# Decoupling the two spins with squares of Cholesky vectors: two N–Se π bonds of NSe⁺ at 1.33 Å

NSe⁺, with its nuclei 1.33 Å apart along z. We keep 4 electrons in 4 localized RHF/def2-TZVP orbitals, and freeze the other 36. Filled in the mean field: 1 = πx(N–Se), 2 = πy(N–Se). Empty: 3 = πx*(N–Se), 4 = πy*(N–Se). The exchange integrals (pq|pq) listed below are rounded up, to keep the repulsion positive.

H = Σ h_pq E_pq + ½ Σ (pq|rs) (E_pq E_rs − δ_qr E_ps), where E_pq = a†_p↑ a_q↑ + a†_p↓ a_q↓. It is defined by these rounded integrals, in millihartree, with h_pq = h_qp and (pq|rs) = (qp|rs) = (rs|pq). Any others are zero.
h11 = −2230, h22 = −2230, h33 = −1813, h44 = −1813, h13 = −199, h24 = −199
(11|11) = 495, (11|22) = 451, (11|33) = 461, (11|44) = 426, (22|22) = 495, (22|33) = 426, (22|44) = 461, (33|33) = 463, (33|44) = 425, (44|44) = 463
(12|12) = 22, (13|13) = 132, (14|14) = 14, (23|23) = 14, (24|24) = 132, (34|34) = 20
(11|13) = 71, (11|24) = 65, (22|13) = 65, (22|24) = 71, (33|13) = 74, (33|24) = 68, (44|13) = 68, (44|24) = 74
(12|14) = 3, (12|23) = 3, (12|34) = 17, (13|24) = 105, (14|23) = 13, (14|34) = 3, (23|34) = 3

Proved bounds are rounded outwards, and the gaps between them come from the printed numbers. Means, estimates and other approximate numbers below are rounded one at a time, so a list of them can miss its exact total in the last digit, and one that shows as zero may just be small. The bounds and gains that are used to compare choices come from unrounded coefficients, so a proof with rounded ones can differ from them. Choices that are combined are tuned again together, so their gains do not simply add.

The aim is to bound the lowest energy E of 4 electrons from below. Every level has a state with two electrons of each spin. One spin then has 6 states, against 36 for both together. So the plan is to pay for the repulsion between opposite spins with squares, and to solve what is left for each spin exactly.

## A trial state

H is small enough to diagonalize numerically, so we use the ground state and its energy to choose a short trial state, allowing up to seven configurations and 26 determinants in all. For an upper bound, mix these configurations, where |2200⟩ means a†_1↑ a†_1↓ a†_2↑ a†_2↓ acting on the vacuum, and so on:
φ1 = |2200⟩
φ2 = |2002⟩ + |0220⟩
φ3 = |↑↑↓↓⟩ + |↑↓↑↓⟩ − 2|↑↓↓↑⟩ − 2|↓↑↑↓⟩ + |↓↑↓↑⟩ + |↓↓↑↑⟩
φ4 = |0022⟩
φ5 = |2020⟩ + |0202⟩
The determinant |2200⟩ has the energy −2·2230 − 2·2230 + 495 + 495 + 4·451 − 2·22 = −6170. By the Slater–Condon rules, the lower triangle of ⟨φi|H + 6170|φj⟩ is
φ1: 0
φ2: 264, 1436
φ3: −630, −1056, 10308
φ4: 0, 264, −630, 1504
φ5: 28, 84, 204, 28, 1244
Take ψ = 200 φ1 − 29 φ2 + 9 φ3 + 9 φ4 − 4 φ5. Then ⟨ψ|H + 6170|ψ⟩ = −2876700 and ⟨ψ|ψ⟩ = 42767, so E ≤ −6170 − 2876700/42767 ≤ −6237.2.

## The repulsion between the spins

For one spin, let δn1 be the occupation of orbital 1 less its value in φ1, let T12 = a†_1 a_2 + a†_2 a_1, and so on, and let X_pq be δn_p for p = q and T_pq for p < q. Then
H = −1892 + H↑ + H↓ + C, with C = Σ (pq|rs) X_pq↑ X_rs↓.
Here H↑ has all the terms that act only on up electrons, along with the mean field of the down electrons in φ1, and likewise H↓. Eliminate δn4, since the δn add up to zero, and factorize C by Cholesky's method, each time taking the largest remaining diagonal element among the T that excite φ1. With the vectors rounded, and their weights lowered to keep the rest positive,
C = 131 L1↑ L1↓ + 47 L2↑ L2↓ + 13 L3↑ L3↓ + 2 L4↑ L4↓ + C′
L1 = T13 + 0.02 δn1 − 0.02 δn2 + 0.05 δn3 + 0.8 T24
L2 = T24 − 0.23 δn1 − 0.02 δn2 − 0.23 δn3
L3 = T14 + 0.21 T12 + 0.93 T23 + 0.21 T34
L4 = T23 + 0.17 T12 + 0.33 T14 + 0.17 T34
Exact elimination shows that the matrix of C′ is positive too, so C′ is a sum of more such terms.

## The plain squares

The square (L↑ + L↓)² shows that L↑ L↓ ≥ −½ L↑² − ½ L↓². Using this for every term cancels the repulsion within each spin too, and leaves each spin the one-electron operator
F = −2285 − 669.5 δn1 − 669.5 δn2 − 353.5 δn3 − 353.5 δn4 − 2.5 T13 − 2.5 T24
Its lowest eigenvalue, rounded down and checked in exact arithmetic, gives Onsager's bound, E ≥ −1892 − 2·2285.1 = −6462.2, which is about 225.0 below the upper bound. In φ1, each T_ia from a filled to an empty orbital has ⟨T_ia²⟩ = 1, so these squares have the mean Σ (ia|ia) = 132 + 14 + 14 + 132 = 292.

## Squares that nearly vanish

Let A be the anti-Hermitian partner of L, with a†_i a_a − a†_a a_i in place of each such T_ia, and no other terms. Then L + A annihilates φ1. For any w > 0 and any y,
w |L↑ + y A↑ + L↓/4w|² = ½ L↑ L↓ + w |L↑ + y A↑|² + L↓²/16w,
where |B|² = B†B, and the same square with the spins exchanged pays for the other half. The plain square has w = ¼ and y = 0. With y near 1, a larger w lowers φ1 less, but lowers the state that L excites more. Suppose that L has the weight K, and that the state excited by its first T lies Δ above φ1 in F. If nothing else mattered, the best values would be w = √(Δ² + K²)/4K and y = Δ/√(Δ² + K²), and would raise the bound by K + Δ − √(Δ² + K²).

That estimate takes each vector alone, and ignores all other states and terms. The last column is what each really adds to those above it, with every w and y tuned (computed, not proved).

| vector | K | Δ | estimated w | estimated gain | computed gain |
| --- | --- | --- | --- | --- | --- |
| L1 | 131 | 316 | 0.7 | 104.9 | 146.6 |
| L2 | 47 | 316 | 1.7 | 43.5 | 29.6 |
| L3 | 13 | 316 | 6.1 | 12.7 | 25.6 |
| L4 | 2 | 316 | 39.5 | 2.0 | 1.8 |

Treat L1, L2, L3 and L4, and keep the plain squares for the rest. Each spin is then left with the matrix F − Σ K (w |L + y A|² + L²/16w − ½ L²). Rounding can spoil the best w and y, so for a proof we tune them three times, with different safety margins, and keep the best rounded set.
Tuning gives (w, y) = (0.51, 0.74) for L1, (w, y) = (0.57, 0.9) for L2, (w, y) = (1.7, 1.2) for L3 and (w, y) = (1.21, 1.1) for L4. With one spin's occupations written in a row, the diagonal elements of its matrix are then about
1100: −2183, 1010: −2063, 0110: −2077, 1001: −2102, 0101: −2068, 0011: −2181
Its lowest eigenvector has a weight of about 0.78 on the mean field, and its lowest eigenvalue is at least −2183.5. So E ≥ −1892 − 2·2183.5 = −6259.

The lower bound is at most 21.8 below the upper bound. Evaluating each nonnegative part in ψ shows where that slack lies.

| part | slack |
| --- | --- |
| the squares for L1 | 3.5 |
| the squares for L2 | 4.2 |
| the squares for L3 | 1.5 |
| the squares for L4 | 0.2 |
| the plain squares for the rest of C | 8.4 |
| each spin's matrix, above its lowest eigenvalue | 3.9 |
| rounding of the total and of the rows above | 0.1 |

We also tried measuring each X in the squares from a new centre, found by a numerical search. A proof with the new centres raises the bound by only about 1.2, so keep the simpler one.

## Result

So −6259.0 ≤ E ≤ −6237.2 is proved for this Hamiltonian. The window is 21.8 millihartree wide, against the 67.2 by which the upper bound lies below the mean-field determinant. Diagonalizing in floating point gives E ≈ −6237.7, which isn't part of the proof.

# The same method for two N–Se π bonds of NSe⁺ at 2.00 Å

NSe⁺, with its nuclei 2.00 Å apart along z. We keep 4 electrons in 4 localized RHF/def2-TZVP orbitals, and freeze the other 36. Filled in the mean field: 1 = πx(N–Se), 2 = πy(N–Se). Empty: 3 = πx*(N–Se), 4 = πy*(N–Se). The exchange integrals (pq|pq) listed below are rounded up, to keep the repulsion positive.

H = Σ h_pq E_pq + ½ Σ (pq|rs) (E_pq E_rs − δ_qr E_ps), where E_pq = a†_p↑ a_q↑ + a†_p↓ a_q↓. It is defined by these rounded integrals, in millihartree, with h_pq = h_qp and (pq|rs) = (qp|rs) = (rs|pq). Any others are zero.
h11 = −1766, h22 = −1766, h33 = −1686, h44 = −1686, h13 = −71, h24 = −71
(11|11) = 384, (11|22) = 353, (11|33) = 396, (11|44) = 366, (22|22) = 384, (22|33) = 366, (22|44) = 396, (33|33) = 472, (33|44) = 432, (44|44) = 472
(12|12) = 16, (13|13) = 149, (14|14) = 14, (23|23) = 14, (24|24) = 149, (34|34) = 21
(11|13) = 22, (11|24) = 24, (22|13) = 24, (22|24) = 22, (33|13) = 110, (33|24) = 97, (44|13) = 97, (44|24) = 110
(12|14) = −1, (12|23) = −1, (12|34) = 15, (13|24) = 123, (14|23) = 13, (14|34) = 6, (23|34) = 6

The aim is to bound the lowest energy E of 4 electrons from below. Every level has a state with two electrons of each spin. One spin then has 6 states, against 36 for both together.

## A trial state

H is small enough to diagonalize numerically, so we use the ground state and its energy to choose a short trial state, allowing up to seven configurations and 26 determinants in all. For an upper bound, mix these configurations, where |↑2↓0⟩ means a†_1↑ a†_2↑ a†_2↓ a†_3↓ acting on the vacuum, and so on:
φ1 = |2200⟩
φ2 = |2002⟩ + |0220⟩
φ3 = |↑↓↑↓⟩ − |↑↓↓↑⟩ − |↓↑↑↓⟩ + |↓↑↓↑⟩
φ4 = |0022⟩
φ5 = |2↑0↓⟩ − |2↓0↑⟩ + |↑2↓0⟩ − |↓2↑0⟩
φ6 = |↑0↓2⟩ − |↓0↑2⟩ + |0↑2↓⟩ − |0↓2↑⟩
φ7 = |2020⟩ + |0202⟩
The determinant |2200⟩ has the energy −2·1766 − 2·1766 + 384 + 384 + 4·353 − 2·16 = −4916. By the Slater–Condon rules, the lower triangle of ⟨φi|H + 4916|φj⟩ is
φ1: 0
φ2: 298, 608
φ3: −272, −372, 780
φ4: 0, 298, −272, 802
φ5: 0, 352, −320, 0, 2000
φ6: 0, 556, −588, 908, 1528, 3604
φ7: 28, 74, 68, 28, 28, −28, 308
Take ψ = 50 φ1 − 17 φ2 + 8 φ3 + 7 φ4 + 3 φ5 + φ6 − 2 φ7. Then ⟨ψ|H + 4916|ψ⟩ = −498086 and ⟨ψ|ψ⟩ = 3431, so E ≤ −4916 − 498086/3431 ≤ −5061.1.

## The repulsion between the spins

For one spin, let δn1 be the occupation of orbital 1 less its value in φ1, let T12 = a†_1 a_2 + a†_2 a_1, and so on, and let X_pq be δn_p for p = q and T_pq for p < q. Then
H = −1474 + H↑ + H↓ + C, with C = Σ (pq|rs) X_pq↑ X_rs↓.
Eliminate δn4, since the δn add up to zero, and factorize C by Cholesky's method, each time taking the largest remaining diagonal element among the T that excite φ1. With the vectors rounded, and their weights lowered to keep the rest positive,
C = 148 L1↑ L1↓ + 46 L2↑ L2↓ + 13 L3↑ L3↓ + 2 L4↑ L4↓ + C′
L1 = T13 − 0.5 δn1 − 0.49 δn2 + 0.09 δn3 + 0.83 T24
L2 = T24 − 0.52 δn1 − 0.59 δn2 − 0.51 δn3
L3 = T14 − 0.07 T12 + 0.93 T23 + 0.43 T34
L4 = T23 − 0.06 T12 + 0.33 T14 + 0.29 T34
Exact elimination shows that the matrix of C′ is positive too, so C′ is a sum of more such terms.

## The plain squares

The square (L↑ + L↓)² shows that L↑ L↓ ≥ −½ L↑² − ½ L↓². Using this for every term cancels the repulsion within each spin too, and leaves each spin the one-electron operator
F = −1884 − 573.5 δn1 − 573.5 δn2 − 490 δn3 − 490 δn4 − 47.5 T13 − 47.5 T24
Its lowest eigenvalue, rounded down and checked in exact arithmetic, gives Onsager's bound, E ≥ −1474 − 2·1927 = −5328, which is about 266.9 below the upper bound. In φ1, each T_ia from a filled to an empty orbital has ⟨T_ia²⟩ = 1, so these squares have the mean Σ (ia|ia) = 149 + 14 + 14 + 149 = 326.

## Squares that nearly vanish

The last column is what each really adds to those above it, with every w and y tuned (computed, not proved).

| vector | K | Δ | estimated w | estimated gain | computed gain |
| --- | --- | --- | --- | --- | --- |
| L1 | 148 | 83.5 | 0.3 | 61.6 | 59.7 |
| L2 | 46 | 83.5 | 0.5 | 34.2 | 7.6 |
| L3 | 13 | 83.5 | 1.6 | 12.0 | 4.7 |
| L4 | 2 | 83.5 | 10.4 | 2.0 | 0.2 |

Treat L1 and L2, and keep the plain squares for the rest.
Tuning gives (w, y) = (0.26, 0.43) for L1 and (w, y) = (0.27, 0.47) for L2. With one spin's occupations written in a row, the diagonal elements of its matrix are then about
1100: −1831, 1010: −1801, 0110: −1814, 1001: −1817, 0101: −1801, 0011: −1800
Its lowest eigenvector has a weight of about 0.33 on the mean field, and its lowest eigenvalue is at least −1893.4. So E ≥ −1474 − 2·1893.4 = −5260.8.

The lower bound is at most 199.7 below the upper bound.

| part | slack |
| --- | --- |
| the squares for L1 | 38.9 |
| the squares for L2 | 10.1 |
| the plain squares for the rest of C | 25.2 |
| each spin's matrix, above its lowest eigenvalue | 125.4 |
| rounding of the total and of the rows above | 0.1 |

## Recentring

Each spin can now move away from the mean field without paying for the repulsion between the two spins' displacements. To make it pay, measure each X from a new centre x. Then
C = Σ (pq|rs) [(X↑ − x)_pq (X↓ − x)_rs + x_pq (X↑ + X↓ − x)_rs].
Treat the first term as before, with the same A, and give each spin its own linear term and half of the constant. The best centres are the means of the X in the lowest state, or mixture of states, that results.

In the present eigenvector, the largest means are about −0.41 for δn2, 0.96 for T13 and 0.97 for T24. With every vector treated, and the centres tuned to suit, going back to the plain square would lose about 15.1 for L3 and 0.9 for L4 (computed, not proved). So treat L3 too. For that choice, a numerical search leads to the centres −0.15 for δn1, −0.2 for δn2, 0.15 for δn3, 0.2 for δn4, −0.02 for T13 and −0.06 for T24.
Tuning gives (w, y) = (0.3, 0.44) for L1, (w, y) = (0.32, 0.55) for L2 and (w, y) = (0.55, 1.05) for L3. With one spin's occupations written in a row, the diagonal elements of its matrix are then about
1100: −1818, 1010: −1793, 0110: −1794, 1001: −1803, 0101: −1797, 0011: −1816
Its lowest eigenvector has a weight of about 0.06 on the mean field, and its lowest eigenvalue is at least −1819. So E ≥ −1474 − 2·1819 = −5112.

The lower bound is at most 50.9 below the upper bound.

| part | slack |
| --- | --- |
| the squares for L1 | 23.8 |
| the squares for L2 | 7.2 |
| the squares for L3 | 2.9 |
| the plain squares for the rest of C | 10.5 |
| each spin's matrix, above its lowest eigenvalue | 6.5 |

## Result

So −5112.0 ≤ E ≤ −5061.1 is proved for this Hamiltonian. The window is 50.9 millihartree wide, against the 145.1 by which the upper bound lies below the mean-field determinant. Diagonalizing in floating point gives E ≈ −5062.5, which isn't part of the proof.

# The same method for 6 electrons in 4 orbitals of thionyl imide with its H–N–S–O dihedral at 180°

Thionyl imide (HNOS, SMILES N=S=O), with its H–N–S–O dihedral at 180°. Bond lengths in Å: N–S 1.52; S–O 1.44. We keep 6 electrons in 4 localized RHF/cc-pVDZ orbitals, and freeze the other 26. Filled in the mean field: 1 = π(S–O), 2 = p(O), 3 = π(N–S). Empty: 4 = π*(N–S–O). The exchange integrals (pq|pq) listed below are rounded up, to keep the repulsion positive.

H = Σ h_pq E_pq + ½ Σ (pq|rs) (E_pq E_rs − δ_qr E_ps), where E_pq = a†_p↑ a_q↑ + a†_p↓ a_q↓. It is defined by these rounded integrals, in millihartree, with h_pq = h_qp and (pq|rs) = (qp|rs) = (rs|pq). Any others are zero.
h11 = −2855, h22 = −2931, h33 = −2033, h44 = −1994, h13 = −106, h14 = −320, h34 = 112
(11|11) = 621, (11|22) = 603, (11|33) = 275, (11|44) = 376, (22|22) = 717, (22|33) = 256, (22|44) = 356, (33|33) = 481, (33|44) = 417, (44|44) = 423
(12|12) = 31, (13|13) = 18, (14|14) = 92, (23|23) = 2, (24|24) = 8, (34|34) = 118
(11|13) = 13, (11|14) = 134, (11|34) = −48, (22|13) = 9, (22|14) = 141, (22|34) = −43, (33|13) = −18, (33|14) = −62, (33|34) = 65, (44|13) = −3, (44|14) = −14, (44|34) = 18
(12|24) = 12, (13|14) = −3, (13|34) = −41, (14|34) = −17, (23|24) = −1

The aim is to bound the lowest energy E of 6 electrons from below. Every level has a state with three electrons of each spin. One spin then has 4 states, against 16 for both together.

## A trial state

H is small enough to diagonalize numerically, so we use the ground state and its energy to choose a short trial state, allowing up to seven configurations and 26 determinants in all. For an upper bound, mix these configurations, where |↑2↓2⟩ means a†_1↑ a†_2↑ a†_2↓ a†_3↓ a†_4↑ a†_4↓ acting on the vacuum, and so on:
φ1 = |2220⟩
φ2 = |2202⟩
φ3 = |0222⟩
φ4 = |↑2↓2⟩ − |↓2↑2⟩
φ5 = |↑22↓⟩ − |↓22↑⟩
The determinant |2220⟩ has the energy −2·2855 − 2·2931 − 2·2033 + 621 + 717 + 481 + 4·603 + 4·275 + 4·256 − 2·31 − 2·18 − 2·2 = −9385. By the Slater–Condon rules, the lower triangle of ⟨φi|H + 9385|φj⟩ is
φ1: 0
φ2: 118, 664
φ3: 92, 18, 950
φ4: 34, −128, −190, 1098
φ5: 2, 82, −294, −136, 842
Take ψ = 50 φ1 − 9 φ2 − 6 φ3 − 4 φ4 − 2 φ5. Then ⟨ψ|H + 9385|ψ⟩ = −89152 and ⟨ψ|ψ⟩ = 2657, so E ≤ −9385 − 89152/2657 ≤ −9418.5.

## The repulsion between the spins

For one spin, let δn1 be the occupation of orbital 1 less its value in φ1, let T12 = a†_1 a_2 + a†_2 a_1, and so on, and let X_pq be δn_p for p = q and T_pq for p < q. Then
H = −4087 + H↑ + H↓ + C, with C = Σ (pq|rs) X_pq↑ X_rs↓.
Eliminate δn4, since the δn add up to zero, and factorize C by Cholesky's method, each time taking the largest remaining diagonal element among the T that excite φ1. With the vectors rounded, and their weights lowered to keep the rest positive,
C = 117 L1↑ L1↓ + 89 L2↑ L2↓ + 7 L3↑ L3↓ + C′
L1 = T34 − 0.56 δn1 − 0.52 δn2 + 0.4 δn3 − 0.35 T13 − 0.14 T14
L2 = T14 + 1.55 δn1 + 1.63 δn2 − 0.46 δn3 − 0.1 T13 − 0.01 T34
L3 = T24 + 1.5 T12 − 0.13 T23
Exact elimination shows that the matrix of C′ is positive too, so C′ is a sum of more such terms.

## The plain squares

The square (L↑ + L↓)² shows that L↑ L↓ ≥ −½ L↑² − ½ L↓². Using this for every term cancels the repulsion within each spin too, and leaves each spin the one-electron operator
F = −2758 − 238 δn1 − 158 δn2 − 318.5 δn3 − 16.5 δn4 − 87 T13 + 60.5 T14 + 20.5 T34
Its lowest eigenvalue, rounded down and checked in exact arithmetic, gives Onsager's bound, E ≥ −4087 − 2·2773.5 = −9634, which is about 215.5 below the upper bound. In φ1, each T_ia from a filled to an empty orbital has ⟨T_ia²⟩ = 1, so these squares have the mean Σ (ia|ia) = 92 + 8 + 118 = 218.

## Squares that nearly vanish

The last column is what each really adds to those above it, with every w and y tuned (computed, not proved).

| vector | K | Δ | estimated w | estimated gain | computed gain |
| --- | --- | --- | --- | --- | --- |
| L1 | 117 | 302 | 0.7 | 95.1 | 52.6 |
| L2 | 89 | 221.5 | 0.7 | 71.8 | 75.7 |
| L3 | 7 | 141.5 | 5.1 | 6.8 | 15.5 |

Treat L1, L2 and L3, and keep the plain squares for the rest.
Tuning gives (w, y) = (0.35, 0.6) for L1, (w, y) = (0.32, 1.07) for L2 and (w, y) = (0.96, 1.78) for L3. With one spin's occupations written in a row, the diagonal elements of its matrix are then about
1110: −2700, 1101: −2525, 1011: −2678, 0111: −2646
Its lowest eigenvector has a weight of about 0.93 on the mean field, and its lowest eigenvalue is at least −2701.8. So E ≥ −4087 − 2·2701.8 = −9490.6.

The lower bound is at most 72.1 below the upper bound.

| part | slack |
| --- | --- |
| the squares for L1 | 21.3 |
| the squares for L2 | 28.3 |
| the squares for L3 | 8.4 |
| the plain squares for the rest of C | 6.2 |
| each spin's matrix, above its lowest eigenvalue | 7.8 |
| rounding of the total and of the rows above | 0.1 |

## Recentring

Each spin can now move away from the mean field without paying for the repulsion between the two spins' displacements. To make it pay, measure each X from a new centre x.

In the present eigenvector, the largest means are about 0.07 for δn4, −0.50 for T14 and 0.12 for T34. A numerical search leads to the centres −0.08 for δn1, −0.07 for δn3, 0.15 for δn4, 0.15 for T13 and −0.03 for T14.
Tuning gives (w, y) = (0.4, 0.79) for L1, (w, y) = (0.37, 0.86) for L2 and (w, y) = (0.56, 1.06) for L3. With one spin's occupations written in a row, the diagonal elements of its matrix are then about
1110: −2690, 1101: −2575, 1011: −2605, 0111: −2600
Its lowest eigenvector has a weight of about 1.00 on the mean field, and its lowest eigenvalue is at least −2689.8. So E ≥ −4087 − 2·2689.8 = −9466.6.

The lower bound is at most 48.1 below the upper bound.

| part | slack |
| --- | --- |
| the squares for L1 | 11.7 |
| the squares for L2 | 24.6 |
| the squares for L3 | 2.1 |
| the plain squares for the rest of C | 6.3 |
| each spin's matrix, above its lowest eigenvalue | 3.2 |
| rounding of the total and of the rows above | 0.2 |

## Result

So −9466.6 ≤ E ≤ −9418.5 is proved for this Hamiltonian. The window is 48.1 millihartree wide, against the 33.5 by which the upper bound lies below the mean-field determinant. Diagonalizing in floating point gives E ≈ −9419.3, which isn't part of the proof.

# The same method for 6 electrons in 4 orbitals of thionyl imide with its H–N–S–O dihedral at 100°

Thionyl imide (HNOS, SMILES N=S=O), turned about its N–S bond so that the dihedral H–N–S–O is 100° (from 180°). Bond lengths in Å: N–S 1.52; S–O 1.44. We keep 6 electrons in 4 localized RHF/cc-pVDZ orbitals, and freeze the other 26. Filled in the mean field: 1 = π(S–O), 2 = p(O), 3 = sp(N) − sp(S). Empty: 4 = π*(N–S–O). The exchange integrals (pq|pq) listed below are rounded up, to keep the repulsion positive.

H = Σ h_pq E_pq + ½ Σ (pq|rs) (E_pq E_rs − δ_qr E_ps), where E_pq = a†_p↑ a_q↑ + a†_p↓ a_q↓. It is defined by these rounded integrals, in millihartree, with h_pq = h_qp and (pq|rs) = (qp|rs) = (rs|pq). Any others are zero.
h11 = −2765, h22 = −2888, h33 = −2075, h44 = −2112, h12 = −2, h13 = −23, h14 = −330, h23 = 73, h24 = 18, h34 = −70
(11|11) = 569, (11|22) = 575, (11|33) = 258, (11|44) = 423, (22|22) = 735, (22|33) = 241, (22|44) = 405, (33|33) = 564, (33|44) = 364, (44|44) = 428
(12|12) = 27, (13|13) = 11, (14|14) = 115, (23|23) = 3, (24|24) = 12, (34|34) = 62
(11|12) = −1, (11|13) = 18, (11|14) = 114, (11|23) = −11, (11|24) = −6, (11|34) = 50, (22|12) = −1, (22|13) = 29, (22|14) = 156, (22|23) = −10, (22|24) = −12, (22|34) = 46, (33|12) = 2, (33|13) = 4, (33|14) = −46, (33|23) = 9, (33|24) = −1, (33|34) = −93, (44|12) = −2, (44|13) = 1, (44|14) = 9, (44|23) = −4, (44|24) = −1, (44|34) = 8
(12|13) = −1, (12|14) = −1, (12|23) = 3, (12|24) = 15, (12|34) = 1, (13|14) = 26, (13|23) = 2, (13|24) = −1, (13|34) = −11, (14|24) = −7, (14|34) = 11, (23|24) = 2, (23|34) = −6, (24|34) = −1

The aim is to bound the lowest energy E of 6 electrons from below. Every level has a state with three electrons of each spin. One spin then has 4 states, against 16 for both together.

## A trial state

H is small enough to diagonalize numerically, so we use the ground state and its energy to choose a short trial state, allowing up to seven configurations and 26 determinants in all. For an upper bound, mix these configurations, where |↑2↓2⟩ means a†_1↑ a†_2↑ a†_2↓ a†_3↓ a†_4↑ a†_4↓ acting on the vacuum, and so on:
φ1 = |2220⟩
φ2 = |0222⟩
φ3 = |2202⟩
φ4 = |↑2↓2⟩ − |↓2↑2⟩
φ5 = |↑22↓⟩ − |↓22↑⟩
The determinant |2220⟩ has the energy −2·2765 − 2·2888 − 2·2075 + 569 + 735 + 564 + 4·575 + 4·258 + 4·241 − 2·27 − 2·11 − 2·3 = −9374. By the Slater–Condon rules, the lower triangle of ⟨φi|H + 9374|φj⟩ is
φ1: 0
φ2: 115, 837
φ3: 62, 11, 880
φ4: −22, 54, 82, 1122
φ5: 0, −210, 22, 134, 916
Take ψ = 50 φ1 − 7 φ2 − 3 φ3 + 2 φ4 − 2 φ5. Then ⟨ψ|H + 9374|ψ⟩ = −55137 and ⟨ψ|ψ⟩ = 2574, so E ≤ −9374 − 55137/2574 ≤ −9395.4.

## The repulsion between the spins

For one spin, let δn1 be the occupation of orbital 1 less its value in φ1, let T12 = a†_1 a_2 + a†_2 a_1, and so on, and let X_pq be δn_p for p = q and T_pq for p < q. Then
H = −4016 + H↑ + H↓ + C, with C = Σ (pq|rs) X_pq↑ X_rs↓.
Eliminate δn4, since the δn add up to zero, and factorize C by Cholesky's method, each time taking the largest remaining diagonal element among the T that excite φ1. With the vectors rounded, and their weights lowered to keep the rest positive,
C = 114 L1↑ L1↓ + 60 L2↑ L2↓ + 11 L3↑ L3↓ + C′
L1 = T14 + 0.91 δn1 + 1.28 δn2 − 0.48 δn3 − 0.01 T12 + 0.23 T13 − 0.06 T24 + 0.1 T34
L2 = T34 + 0.52 δn1 + 0.38 δn2 − 1.57 δn3 + 0.02 T12 − 0.22 T13 − 0.01 T14 − 0.1 T23 − 0.01 T24
L3 = T24 + 0.13 δn1 − 0.17 δn2 − 0.36 δn3 + 1.29 T12 + 0.04 T13 − 0.01 T14 + 0.17 T23 + 0.02 T34
Exact elimination shows that the matrix of C′ is positive too, so C′ is a sum of more such terms.

## The plain squares

The square (L↑ + L↓)² shows that L↑ L↓ ≥ −½ L↑² − ½ L↓². Using this for every term cancels the repulsion within each spin too, and leaves each spin the one-electron operator
F = −2773.5 − 322 δn1 − 174.5 δn2 − 269 δn3 − 36.5 δn4 + 1.5 T12 + 61 T13 + 54.5 T14 + 50.5 T23 − 10 T24 − 35.5 T34
Its lowest eigenvalue, rounded down and checked in exact arithmetic, gives Onsager's bound, E ≥ −4016 − 2·2787.6 = −9591.2, which is about 195.8 below the upper bound. In φ1, each T_ia from a filled to an empty orbital has ⟨T_ia²⟩ = 1, so these squares have the mean Σ (ia|ia) = 115 + 12 + 62 = 189.

## Squares that nearly vanish

The last column is what each really adds to those above it, with every w and y tuned (computed, not proved).

| vector | K | Δ | estimated w | estimated gain | computed gain |
| --- | --- | --- | --- | --- | --- |
| L1 | 114 | 285.5 | 0.7 | 92.1 | 88.2 |
| L2 | 60 | 232.5 | 1.0 | 52.4 | 47.7 |
| L3 | 11 | 138 | 3.1 | 10.6 | 8.0 |

Treat L1, L2 and L3, and keep the plain squares for the rest.
Tuning gives (w, y) = (0.4, 0.94) for L1, (w, y) = (0.37, 0.97) for L2 and (w, y) = (0.38, 0.97) for L3. With one spin's occupations written in a row, the diagonal elements of its matrix are then about
1110: −2710, 1101: −2616, 1011: −2660, 0111: −2628
Its lowest eigenvector has a weight of about 0.94 on the mean field, and its lowest eigenvalue is at least −2715.7. So E ≥ −4016 − 2·2715.7 = −9447.4.

The lower bound is at most 52.0 below the upper bound.

| part | slack |
| --- | --- |
| the squares for L1 | 17.0 |
| the squares for L2 | 15.8 |
| the squares for L3 | 4.4 |
| the plain squares for the rest of C | 4.7 |
| each spin's matrix, above its lowest eigenvalue | 10.1 |

## Recentring

Each spin can now move away from the mean field without paying for the repulsion between the two spins' displacements. To make it pay, measure each X from a new centre x.

In the present eigenvector, the largest means are about −0.38 for T14, 0.26 for T24 and 0.08 for T34. A numerical search leads to the centres −0.05 for δn1, −0.03 for δn2, −0.05 for δn3, 0.13 for δn4, −0.07 for T12, −0.1 for T13, −0.07 for T23, 0.1 for T24 and 0.04 for T34.
Tuning gives (w, y) = (0.47, 0.87) for L1, (w, y) = (0.45, 0.95) for L2 and (w, y) = (0.52, 0.92) for L3. With one spin's occupations written in a row, the diagonal elements of its matrix are then about
1110: −2709, 1101: −2621, 1011: −2643, 0111: −2634
Its lowest eigenvector has a weight of about 0.08 on the mean field, and its lowest eigenvalue is at least −2709.2. So E ≥ −4016 − 2·2709.2 = −9434.4.

The lower bound is at most 39.0 below the upper bound.

| part | slack |
| --- | --- |
| the squares for L1 | 12.4 |
| the squares for L2 | 14.1 |
| the squares for L3 | 3.5 |
| the plain squares for the rest of C | 5.7 |
| each spin's matrix, above its lowest eigenvalue | 3.3 |

## Result

So −9434.4 ≤ E ≤ −9395.4 is proved for this Hamiltonian. The window is 39.0 millihartree wide, against the 21.4 by which the upper bound lies below the mean-field determinant. Diagonalizing in floating point gives E ≈ −9395.9, which isn't part of the proof.